Bosons with frustrated hopping on the hyperkagome lattice at fixed chemical potential: moment bootstrap

Each site of the infinite hyperkagome lattice (corner-sharing triangles in three dimensions) holds any number of bosons, n = b†b. A site has 4 neighbours.
H = Σ_⟨ij⟩ (b_i†b_j + h.c.) + 6 Σ n_i(n_i − 1) − 2 Σ n_i.
Bound e, the lowest energy per site over all particle numbers.

Bounds and proved ranges are rounded outwards (lower ends down, upper ends up). Gaps come from the rounded bounds.

For a first lower bound, dropping (b_i + b_j)†(b_i + b_j) ≥ 0 from every bond leaves 6n(n − 1) − 6n on each site. For n = 0, 1, 2, … this convex function starts 0, −6, 0, 18, so e ≥ −6.

Trial states give the upper bounds −2.078 from a mean-field product with ⟨n⟩ = 0.89 and |⟨b⟩| = 0.49; −2.276 from a product of clusters of 4 sites.

The bootstrap works with the moments of a large periodic lattice's ground state, which stays a ground state when averaged over the space group, complex conjugation and the global phase. Let 1 be a neighbour of site 0, and average over the choices. Then
e = −2⟨n⟩ + 6⟨b†²b²⟩ + 4⟨b₀†b₁⟩.
Minimizing this under constraints that the ground state obeys gives a lower bound. For any operators O, the matrix ⟨O†O′⟩ is positive (positivity), and ⟨[H, O]⟩ = 0 (stationarity). As no O can lower the energy, the matrix G(O, O′) = ½⟨O†[H, O′] + O′†[H, O]⟩ is positive too (stability). For example,
G(b, b) = 2⟨n⟩ − 12⟨b†²b²⟩ − 4⟨b₀†b₁⟩
G(b†, b†) = −2 + 22⟨n⟩ + 12⟨b†²b²⟩ + 4⟨b₀†b₁⟩
G(n, n) = −4⟨b₀†b₁⟩
G(b², b²) = −8⟨b†²b²⟩ − 24⟨b†³b³⟩ − 8⟨b₀†²b₀b₁⟩
G(b†b², b†b²) = −10⟨b†²b²⟩ − 34⟨b†³b³⟩ − 12⟨b†⁴b⁴⟩ − 8⟨b₀†²b₀b₁⟩ − 4⟨b₀†³b₀²b₁⟩
G(b†², b†²) = 16 + 176⟨n⟩ + 152⟨b†²b²⟩ + 24⟨b†³b³⟩ + 16⟨b₀†b₁⟩ + 8⟨b₀†²b₀b₁⟩
G(b, b†b²) = −10⟨b†²b²⟩ − 12⟨b†³b³⟩ − 4⟨b₀†²b₀b₁⟩

The first rung is positivity for the operators 1, b₀², b₀³, and b, b† and n on site 0 and its 4 neighbours. Later rungs add stationarity and stability, which grow with the moments in use, and these groups of operators with their adjoints (not counting any that the first rung has):
hops (8 operators): b_i†b_j, n_j on bonds at site 0
far (48 operators): b within three steps
two-step (28 operators): b_i†b_k for two-step paths that contain site 0, other than the hops
cubics (42 operators): b_i, n_i b_i, n_i b_j, b_i†b_j² on the hops' bonds
pairs (17 operators): b_i², b_i b_j there
quartics (25 operators): b_i†²b_i², b_i†²b_i b_j, n_i n_j there
integers: ⟨O†(n₀ − m)(n₀ − m − 1)O′⟩ is positive, for m = 0…3 and O of degree 2 or less
Each dual certificate is checked in interval arithmetic. Its residual is controlled by a priori bounds ⟨b†ᵏbᵏ⟩ ≤ 1.5, 0.75, 0.44, 0.31, … for k = 1, 2, …, which follow from G(bᵏ, bᵏ) ≥ 0.

Each row keeps the earlier constraints. Where there was a choice, the first column shows the gap that each candidate would leave, and the best was taken. Gaps to −2.276 are relative to the size of the best trial state's hopping energy, which is 0.526.
gap if added | added | moments | largest matrix | e ≥ | gap | seconds (other candidates excluded)
– | first rung | 9 | 6 | −4.001 | 328% | 0.02
– | stationarity and stability | 15 | 6 | −4.001 | 328% | 0.02
hops 173%, far 328%, two-step 249%, cubics 93%, pairs 328%, quartics 328%, integers 328% | cubics | 66 | 26 | −2.765 | 93% | 0.07
hops 88%, far 83%, two-step 92%, pairs 85%, quartics 90%, integers 74% | integers | 105 | 26 | −2.663 | 74% | 0.08
hops 73%, far 63%, two-step 74%, pairs 74%, quartics 73% | far | 306 | 50 | −2.607 | 63% | 0.3
hops 62%, two-step 63%, pairs 61%, quartics 62% | pairs | 332 | 50 | −2.599 | 61% | 0.8
hops 61%*, two-step 61%, quartics 61% | quartics | 363 | 50 | −2.596 | 61% | 0.4
hops 59%, two-step 60% | hops | 947 | 50 | −2.586 | 59% | 3
– | two-step | 1035 | 67 | −2.575 | 57% | 4
The last rung has 125 stationarity equations. Its gap is 109% without stability, 61%* without quartics, 60% without hops, 60% without cubics, 60% without far, 59% without two-step, 58% without integers and still 57% without stationarity or without pairs. An asterisk means that the solver stalled short of the optimum, and the entry is the best that was certified with those constraints or some of them.

Some optimal moments of the first and last rungs follow. They are uncertified, and quantities at an optimum use their unrounded values. Extremizing a moment on the last rung, with the energy held below the best trial state's, proves a range for it. A dash marks a first-rung moment that isn't in e.
moment | first rung | last rung | proved range
⟨n⟩ | 1.00 | 0.98 | 0.74 to 1.02
⟨b†²b²⟩ | 0.000 | 0.065 | 0.029 to 0.089
⟨b₀†b₁⟩ | −0.50 | −0.25 | −0.27 to −0.15
⟨n₀n₁⟩ | – | 0.94 | 0.48 to 1.02
⟨b†³b³⟩ | – | 0.0028 | −0.0001 to 0.0050
At the last optimum, G(b, b†b²)² ≤ G(b, b) G(b†b², b†b²) reads 0.211² ≤ 2.18 × 0.230. The bounds leave open whether the density is exactly 1. Maximizing e under the same constraints, with no trial state, gives e ≤ −2.095. In all, −2.575 ≤ e ≤ −2.276. Fitted to the last rung's moments, the operator A ≈ b₀ + 5.27n₀b₀ + 1.02 Σ_j b_j − 0.097n₀ Σ_j b_j + 0.61 Σ_j n_j b_j has ⟨A†A⟩ = 0.042 before rounding, against 0.98 for its first term alone, so its square is a nearly tight constraint.

With stationarity, stability, cubics, integers and far added, at other chemical potentials:
coefficient of Σ n | e ≥ | trial state's e | ⟨n⟩
1 | −0.42 | −0.17 | 0.17 to 0.70
−5 | −5.63 | −5.27 | 0.90 to 1.11
−8 | −8.71 | −8.27 | 0.95 to 1.46